The ground-state spin of Ni₈ as a pair of butterflies linked at the wing tips

All 8 sites are Ni²⁺ (s = 1). H = Σ J Sᵢ·Sⱼ over 12 bonds (model values, cm⁻¹):
J = 10 on 1–3, 1–4, 2–3, 2–4, 3–7, 4–8, 5–7, 5–8, 6–7, 6–8
J = 4 on 1–2, 5–6
Without diagonalizing, which total spin from 0 to 8 has the least energy E(S)? M is the total Sᶻ.

Bounds are rounded outwards (lower ones down, upper ones up). Differences and the percentage come from the printed bounds.

Lieb–Mattis fails on the loop 1–2–3–1, with its 3 antiferromagnetic bonds. A best collinear state turns 3, 4, 5, 6 down and frustrates 1–2, 5–6, for an energy −108 + 2×8 = −92 and |M| = 0.

S(A) sums the spins on the sites A, and a ⊗ b → c gives the sizes of two spins and of their sum. In a coupled state Sᵢ acts as gᵢS(A) (projection theorem), with g = 1 at first. Joining A to B adds the energy K times the product S(A)·S(B), where K = Σ J gᵢgⱼ over the bonds between them:
  Align S(1,2,8) to 3: g = 1/3, inner bonds 4×1 = 4.
  Align S(3,5,6) to 3: g = 1/3, inner bonds 4×1 = 4.
  S(1,2,8) with S₄, 3 ⊗ 1 → 2: product (6 − 12 − 2)/2 = −4, K = 3×10×(1/3) = 10, energy −40; g scales by (12 − 4)/6 = 4/3 and −1/3.
  S(1,2,4,8) with S₇, 2 ⊗ 1 → 3: product (12 − 6 − 2)/2 = 2, K = 0, energy 0; g scales by (6 + 2)/12 = 2/3 and 1/3.
  S(1,2,4,7,8) with S(3,5,6), 3 ⊗ 3 → 0: product (0 − 12 − 12)/2 = −12, K = 4×10×(8/27)×(1/3) + 3×10×(1/3)×(1/3) = 590/81, energy −2360/27.
So min E ≤ 2×4 − 40 − 2360/27 = −3224/27, with S = 0. A matrix-product state certifies E(0) ≤ −124.87. Any sector with a lower bound above that is out.

Split H − 18M into solvable pieces, whose minima add up to a lower bound. M′ is a piece's own M:
  4 S₃·S₇ − 4M′ is least at 1 ⊗ 1 → 0: 4×(−2) − 4×0 = −8; likewise S₄·S₈
  3 S₃·S(1,2,7) is least at 1 ⊗ 3 → 2: 3×(−4) = −12; likewise S₄·S(1,2,8), S₇·S(3,5,6) and S₈·S(4,5,6)
  S(1,2,3)² − 4M′ is least at spin 1: 2 − 4×1 = −2; likewise S(1,2,4)², S(5,6,7)² and S(5,6,8)²
  5 S(1,2)·S(3,4) − 10M′ is least at 2 ⊗ 2 → 1: 5×(−5) − 10×1 = −35; likewise S(5,6)·S(7,8)
Bonds in several pieces get their full J: 2×2 = 4 on 1–2; 5 + 3 + 2 = 10 on 1–3; 4 + 2×3 = 10 on 3–7 (and bonds equivalent by symmetry). The pieces' fields total 10 + 2×4 = 18 on every site. Subtract the squares' s(s+1) terms, 24. The sum is −2×8 − 4×12 − 4×2 − 2×35 − 24 = −166, so at M = S, E(S) ≥ −166 + 18S. That reaches −124.87 at S ≈ 2.29, and excludes S ≥ 3.

A moment bound minimizes ⟨H⟩ requiring only ⟨O†O⟩ ≥ 0 for spin polynomials O of a given degree (at degree 3, scalars and vectors on connected sites), and that S² acts as S(S+1) in the moments used. Optimality adds two facts about a sector's lowest state: ⟨[H, Sᵢ·Sⱼ×Sₖ]⟩ = 0, and ⟨[O, [H, O]]⟩ ≥ 0 for O = Σ c Sᵢ·Sⱼ. Certified bounds on E(S) (costs are for S = 0), with a dash where one wasn't run:
S | multiplets | degree 1 (7 moments, <0.1 s) ≥ | degree 2 (67, <0.1 s) ≥ | + optimality (67, <0.1 s) ≥ | + degree 3 (208, 0.2 s) ≥ | trial ≤
0 | 91 | −184.01 | −125.37 | −125.21 | −124.90 | −124.87
1 | 232 | −178.93 | −120.73 | −120.58 | −119.80 | −119.61
2 | 280 | −168.37 | −109.83 | – | – | –
The spins not listed are already excluded.

Degree 1 removes none; degree 2 removes S = 1 and 2. E(0) is enclosed to 0.03 cm⁻¹ (0.024% of 124.87). So the ground state has S = 0, as the collinear state suggests. The lowest level of another spin lies between −119.8 + 124.87 = 5.07 and −119.61 + 124.9 = 5.29 cm⁻¹ higher.

Uncertified, symmetrized ⟨Sᵢ·Sⱼ⟩ at S = 0 in the last relaxation (trial state in brackets), for one bond of each symmetry class: 1.00 (1.00) on 1–2, −1.40 (−1.39) on 1–3, −1.06 (−1.07) on 3–7.